Weighted clusters for the transverse-field Ising ferromagnet on the rhombus-decorated simple cubic lattice, h = 3.5

Spins 1/2 with Pauli matrices X, Y, Z sit on the infinite simple cubic lattice with every bond replaced by two paths of two bonds. Its 3D cell has seven sites (A, B1 to B6), and B1(0,1,0) is B1 shifted by (0,1,0) cells. Each cell's twelve bonds are equivalent, with J = −1: A–B1, A–B1(0,1,0), A–B2, A–B2(0,0,−1), A–B3, A–B3(−1,0,0), A–B4, A–B4(0,−1,0), A–B5, A–B5(0,0,1), A–B6, A–B6(1,0,0).
H = Σ J ZᵢZⱼ − h Σ Xᵢ counts each bond once, with h = 3.5. Bound the ground-state energy per site, e.

Bounds are rounded outwards (lower ones down, upper ones up). Gaps and percentages come from the printed numbers.

Let z be the mean of ⟨ZZ⟩ over the bonds and x(A), x(B) those of ⟨X⟩ over each letter's sites. Then e = −(12/7)z − 0.5 x(A) − 3x(B). A site's X term anticommutes with its half of its bonds, of norm 6 at an A site and 1 at a B site. Their squares add, so e ≥ −(1/7)√(3.5² + 6²) − (6/7)√(3.5² + 1²) ≥ −4.1124.

Any state bounds e from above. These repeat a unit along the given cell vectors, perhaps with commuting or disjoint gates on top, so that interval arithmetic can evaluate them on the infinite lattice.
optimized unit | repeated by | e ≤
seven unentangled spins | (1,0,0) (0,1,0) (0,0,1) | −3.5992
seven spins with 12 commuting gates exp(−iθSᶻSᶻ), one a bond, in local axes | (1,0,0) (0,1,0) (0,0,1) | −3.6316
one 14-site cluster | (1,0,0) (0,1,1) (0,1,−1) | −3.6170
one 14-site cluster joined by two 4-site gates | (1,0,0) (0,1,1) (0,1,−1) | −3.6281

For Anderson's cluster bound, spread one cell's total couplings, −12 for z, −3.5 for x(A) and −21 for x(B), over the matching terms in a cluster, to make an operator W. Averaged over its symmetry copies, ⟨W⟩ = 7e in the ground state, so e ≥ λ/7 for its lowest eigenvalue λ. The weights can be tuned, and other terms added with weights that cancel over equivalent places, since neither changes that average. These are six of 50 clusters tried with tuned weights, each the best trade-off of bound and simplicity in its size range, except III, picked as a weaker contrast:
I, a bond with two of its twelve neighbours and one further site: A, B1, A(0,−1,0), B1(0,1,0), A(0,1,0)
II, a bond with four of its twelve neighbours and one further site: A, B1, B4(0,−1,0), A(0,−1,0), B1(0,1,0), B4, A(0,1,0)
III, A with six of its twelve neighbours: A, B1, B1(0,1,0), B2, B3, B2(0,0,−1), B3(−1,0,0)
IV, a bond with seven of its twelve neighbours: A, B1, B4(0,−1,0), A(0,−1,0), B4, B2, B3, B2(0,0,−1), B3(−1,0,0)
V, a bond with eight of its twelve neighbours and one further site: A, B1, B4(0,−1,0), A(0,−1,0), B1(0,1,0), B4, A(0,1,0), B2, B3, B2(0,0,−1), B3(−1,0,0)
VI, A with its twelve neighbours and one further site: A, B1, B1(0,1,0), B4(0,−1,0), B2, B3, B2(0,0,−1), B3(−1,0,0), B4, B5, B6, B5(0,0,1), B6(1,0,0), A(0,−1,0)

The table has certified lower bounds on e, with the number of free weights in brackets. The gap is from a row's best bound to the best trial state's energy, relative to that energy's magnitude, 3.6316.
cluster | sites | bonds | equal weights | tuned weights | added pair terms | added three-site terms | gap | seconds
I | 5 | 4 | −3.7476 | −3.7341 (2) | −3.7341 (4) | −3.7341 (6) | 2.8% | 0.1
II | 7 | 8 | −3.7319 | −3.7147 (2) | −3.7147 (4) | −3.7146 (11) | 2.3% | 0.5
III | 7 | 6 | −3.7635 | none free | none free | none free | 3.6% | 0.2
IV | 9 | 9 | −3.7650 | −3.7054 (9) | −3.7039 (28) | −3.7039 (95) | 2.0% | 2
V | 11 | 12 | −3.7543 | −3.6896 (7) | −3.6870 (27) | −3.6870 (120) | 1.5% | 9
VI | 14 | 14 | −3.7456 | −3.6783 (6) | −3.6759 (36) | not run | 1.2% | 30
On VI, tuned weights close 59% of the gap from −3.7456 and added pair terms 2.1%. The 5 sites of I beat the 7 of III by 0.0294.

Number the sites of V from 1 to 11. Each row's terms share its weight evenly.
for | terms | equal weight | mean in a ground state of that W | tuned weight
z | 1–2, 1–5 | −2 | 0.363 | −3
z | 1–3, 1–6 | −2 | 0.363 | −3
z | 1–8, 1–9, 1–10, 1–11 | −4 | 0.289 | −2.8
z | 2–4, 5–7 | −2 | 0.340 | −1.6
z | 3–4, 6–7 | −2 | 0.340 | −1.6
x(A) | 1 | −7/6 | 0.664 | −3.2
x(A) | 4, 7 | −7/3 | 0.877 | −0.3
x(B) | 2, 5 | −5.25 | 0.900 | −8.7
x(B) | 3, 6 | −5.25 | 0.900 | −8.7
x(B) | 8, 9, 10, 11 | −10.5 | 0.956 | −3.6
Equal weights let x(B) be 0.900 on site 3 but 0.956 on the equivalent site 8. Tuning gives these two terms the weights −4.4 and −0.90, and both means become 0.940 in a mixture of the tuned W's lowest states. With these rounded weights, interval Cholesky factorization proves W ≥ −25.8271, so e ≥ −3.6896.

The best lower bound is the table's entry for VI with added pair terms, whose certificate isn't printed. So −3.6759 ≤ e ≤ −3.6316, which is 0.0324 to 0.0767 below the unentangled state's −3.5992. Quantum Monte Carlo on 1512 sites at temperature 1/10 gives an uncertified −3.6405 ± 0.0011, 80% of the way from the lower bound to the upper.
uncertified mean | optimum of cluster VI | best trial state | difference × coefficient in e
z | 0.2777 | 0.2762 | 0.0026
x(A) | 0.7446 | 0.7093 | 0.0177
x(B) | 0.9425 | 0.9345 | 0.0240
The last column adds up to 0.0443, which is cluster VI's gap.

Retuning cluster V, without added terms, at other values of h gives these bounds, beside its uncertified means:
h | e ≥ | z | x(A) | x(B)
0.5 | −1.7686 | 0.97 | 0.04 | 0.24
1.5 | −2.1613 | 0.78 | 0.17 | 0.61
2.5 | −2.8292 | 0.51 | 0.48 | 0.83
4.5 | −4.6330 | 0.18 | 0.90 | 0.97
5.5 | −5.6035 | 0.13 | 0.94 | 0.98
7.5 | −7.5727 | 0.09 | 0.97 | 0.99
Used as a trial state at another h, the original ground state has energy e + (−(1/7)x(A) − (6/7)x(B))(h − 3.5), which can't be below that row's bound. Since e ≤ −3.6316, h = 7.5 gives (1/7)x(A) + (6/7)x(B) ≤ (−7.5727 + 3.6316)/(−4) ≤ 0.986 and h = 2.5 gives (1/7)x(A) + (6/7)x(B) ≥ (−2.8292 + 3.6316)/1 ≥ 0.802.